Heisenberg wheel of six spins with a mode that stretches one bond and shortens another

With Pauli matrices X, Y, Z, and no cut-off on the quanta, whose energy is the unit,
H = h + a†a + gV(a + a†), g = 0.4,
h = 0.5(X₁X₂ + Y₁Y₂ + Z₁Z₂ + X₁X₃ + Y₁Y₃ + Z₁Z₃ + X₁X₄ + Y₁Y₄ + Z₁Z₄ + X₁X₅ + Y₁Y₅ + Z₁Z₅ + X₁X₆ + Y₁Y₆ + Z₁Z₆ + X₂X₃ + Y₂Y₃ + Z₂Z₃ + X₂X₆ + Y₂Y₆ + Z₂Z₆ + X₃X₄ + Y₃Y₄ + Z₃Z₄ + X₄X₅ + Y₄Y₅ + Z₄Z₅ + X₅X₆ + Y₅Y₆ + Z₅Z₆),
V = X₁X₂ + Y₁Y₂ + Z₁Z₂ − X₁X₄ − Y₁Y₄ − Z₁Z₄.
Enclose the lowest energy E.

Bounds are rounded outwards (lower ones down, upper ones up). Gaps come from the printed numbers.

h has the lowest level −5.236. With |A|² = A†A, dropping |a + gV|² leaves h − 0.16V² ≥ −7.157, where
V² = 6 − 2(X₁X₂ + Y₁Y₂ + Z₁Z₂ + X₁X₄ + Y₁Y₄ + Z₁Z₄ + X₂X₄ + Y₂Y₄ + Z₂Z₄).
The bound ignores the commutators
C = [h, V] = −2i(X₁Y₂Z₄ − X₁Z₂Y₄ − Y₁X₂Z₄ + Y₁Z₂X₄ + Z₁X₂Y₄ − Z₁Y₂X₄) − i(X₁Y₂Z₅ − X₁Z₂Y₅ − Y₁X₂Z₅ + Y₁Z₂X₅ + Z₁X₂Y₅ − Z₁Y₂X₅ − X₁Y₄Z₆ + X₁Z₄Y₆ + Y₁X₄Z₆ − Y₁Z₄X₆ − Z₁X₄Y₆ + Z₁Y₄X₆),
D = [V, C] = −8(X₁X₂ + Y₁Y₂ + Z₁Z₂ + X₁X₄ + Y₁Y₄ + Z₁Z₄) − 4(X₁X₅ + Y₁Y₅ + Z₁Z₅ + X₁X₆ + Y₁Y₆ + Z₁Z₆ − X₂X₅ − Y₂Y₅ − Z₂Z₅ − X₄X₆ − Y₄Y₆ − Z₄Z₆) + 16(X₂X₄ + Y₂Y₄ + Z₂Z₄) − 2(X₁X₂Y₄Y₅ + X₁X₂Z₄Z₅ − X₁Y₂Y₄X₅ − X₁Z₂Z₄X₅ − Y₁X₂X₄Y₅ + Y₁Y₂X₄X₅ + Y₁Y₂Z₄Z₅ − Y₁Z₂Z₄Y₅ − Z₁X₂X₄Z₅ − Z₁Y₂Y₄Z₅ + Z₁Z₂X₄X₅ + Z₁Z₂Y₄Y₅ + X₁Y₂X₄Y₆ − X₁Y₂Y₄X₆ + X₁Z₂X₄Z₆ − X₁Z₂Z₄X₆ − Y₁X₂X₄Y₆ + Y₁X₂Y₄X₆ + Y₁Z₂Y₄Z₆ − Y₁Z₂Z₄Y₆ − Z₁X₂X₄Z₆ + Z₁X₂Z₄X₆ − Z₁Y₂Y₄Z₆ + Z₁Y₂Z₄Y₆),
C†C = 36 − 10(X₁X₂ + Y₁Y₂ + Z₁Z₂ + X₁X₄ + Y₁Y₄ + Z₁Z₄) − 2(X₁X₅ + Y₁Y₅ + Z₁Z₅ + X₁X₆ + Y₁Y₆ + Z₁Z₆ + X₂X₅ + Y₂Y₅ + Z₂Z₅ + X₄X₆ + Y₄Y₆ + Z₄Z₆) − 8(X₂X₄ + Y₂Y₄ + Z₂Z₄ − X₂X₆ − Y₂Y₆ − Z₂Z₆ − X₄X₅ − Y₄Y₅ − Z₄Z₅) − 8(X₁X₂X₄X₅ + Y₁Y₂Y₄Y₅ + Z₁Z₂Z₄Z₅ + X₁X₂X₄X₆ + Y₁Y₂Y₄Y₆ + Z₁Z₂Z₄Z₆) − 4(X₁Y₂X₄Y₅ + X₁Y₂Y₄X₅ + X₁Z₂X₄Z₅ + X₁Z₂Z₄X₅ + Y₁X₂X₄Y₅ + Y₁X₂Y₄X₅ + Y₁Z₂Y₄Z₅ + Y₁Z₂Z₄Y₅ + Z₁X₂X₄Z₅ + Z₁X₂Z₄X₅ + Z₁Y₂Y₄Z₅ + Z₁Y₂Z₄Y₅ + X₁X₂Y₄Y₆ + X₁X₂Z₄Z₆ + X₁Y₂Y₄X₆ + X₁Z₂Z₄X₆ + Y₁X₂X₄Y₆ + Y₁Y₂X₄X₆ + Y₁Y₂Z₄Z₆ + Y₁Z₂Z₄Y₆ + Z₁X₂X₄Z₆ + Z₁Y₂Y₄Z₆ + Z₁Z₂X₄X₆ + Z₁Z₂Y₄Y₆) − 2(X₂X₄Y₅Y₆ + X₂X₄Z₅Z₆ − X₂Y₄Y₅X₆ − X₂Z₄Z₅X₆ − Y₂X₄X₅Y₆ + Y₂Y₄X₅X₆ + Y₂Y₄Z₅Z₆ − Y₂Z₄Z₅Y₆ − Z₂X₄X₅Z₆ − Z₂Y₄Y₅Z₆ + Z₂Z₄X₅X₆ + Z₂Z₄Y₅Y₆).

Eigenstates have ⟨[H, Va]⟩ = ⟨(C − V)a − gV²⟩ = 0. Adding cg times this and its adjoint turns the square into |a + g(1 − c)V − gcC|², and leaves h − g²[(1 + c²)V² − c(1 − c)D + c²C†C]. Its lowest level, a lower bound on E for any c, is at least −6.961 at c = 0.03, −6.851 at 0.05, −6.645 at 0.1, −6.721 at 0.15 and −6.986 at 0.2 (near the best of eleven values tried, 20 ms in all). For c = 0.1 the operator is
h − 0.1616V² + 0.0144D − 0.0016C†C.

The adiabatic bound works with the coordinate q = (a + a†)/2 instead. The zero-point energy of an oscillator of frequency κ gives a†a ≥ (1 − κ²)q² − (1 − κ)/2, and what is left can be minimized at each q. The lowest level of h + 0.8qV is concave in q, so it lies above its chords, and its slope is at most 2.8 in size. At q = 0, ±0.2, …, ±1.6 it is at least −5.237, −5.579, −5.987, −6.441, −6.923, −7.424, −7.938, −8.461, −8.99. With κ = 0.15 the worst piece is −4.8 − 2.615q + 0.9775q² − 0.425, at q ≈ 1.338, so E ≥ −6.974. A finer and wider grid gives −6.973 at κ = 0.15, and a coherent state at q = 1.3 gives E ≤ −6.507.

Ritz gives −5.900 with 1 quantum, −6.210 with 2, −6.476 with 4 and −6.54205 with 8. From below, E ≥ x if every 64×64 pivot Fₙ = h + n − x − (n + 1)g²VFₙ₊₁⁻¹V is positive, where a completed square shows Fₙ ≥ n/2 for large n. With that and Ritz at 26 quanta, E is in [−6.5425656, −6.5425655] (80 ms). Relative to the shift from h's level (≈ 1.31) the gaps are 47% (square), 7.8% (commutator) and 33% (adiabatic).

uncertified means | h | V² | D | C†C
lowest level at c = 0 | −5.24 | 12.00 | 44.62 | 65.04
at c = 0.1 | −5.23 | 12.00 | 43.19 | 62.97
Ritz state, with ⟨a†a⟩ ≈ 1.6 | −4.84 | 11.53 | 14.47 | 47.73

As g varies, with the lower bounds on the left:
g | square | commutator (c) | adiabatic (κ) | E | coherent state
0.1 | −5.357 | −5.316 (0.2) | −5.457 (0.8) | [−5.297, −5.296] | −5.274
0.2 | −5.717 | −5.555 (0.2) | −5.763 (0.5) | [−5.494, −5.493] | −5.424
0.3 | −6.317 | −5.956 (0.2) | −6.238 (0.25) | [−5.880, −5.879] | −5.808
0.4 | −7.157 | −6.645 (0.1) | −6.973 (0.15) | [−6.543, −6.542] | −6.507
0.6 | −9.557 | −8.877 (0.05) | −9.264 (0.05) | [−8.785, −8.784] | −8.775
0.8 | −12.917 | −12.149 (0.03) | −12.581 (0.05) | [−12.089, −12.088] | −12.084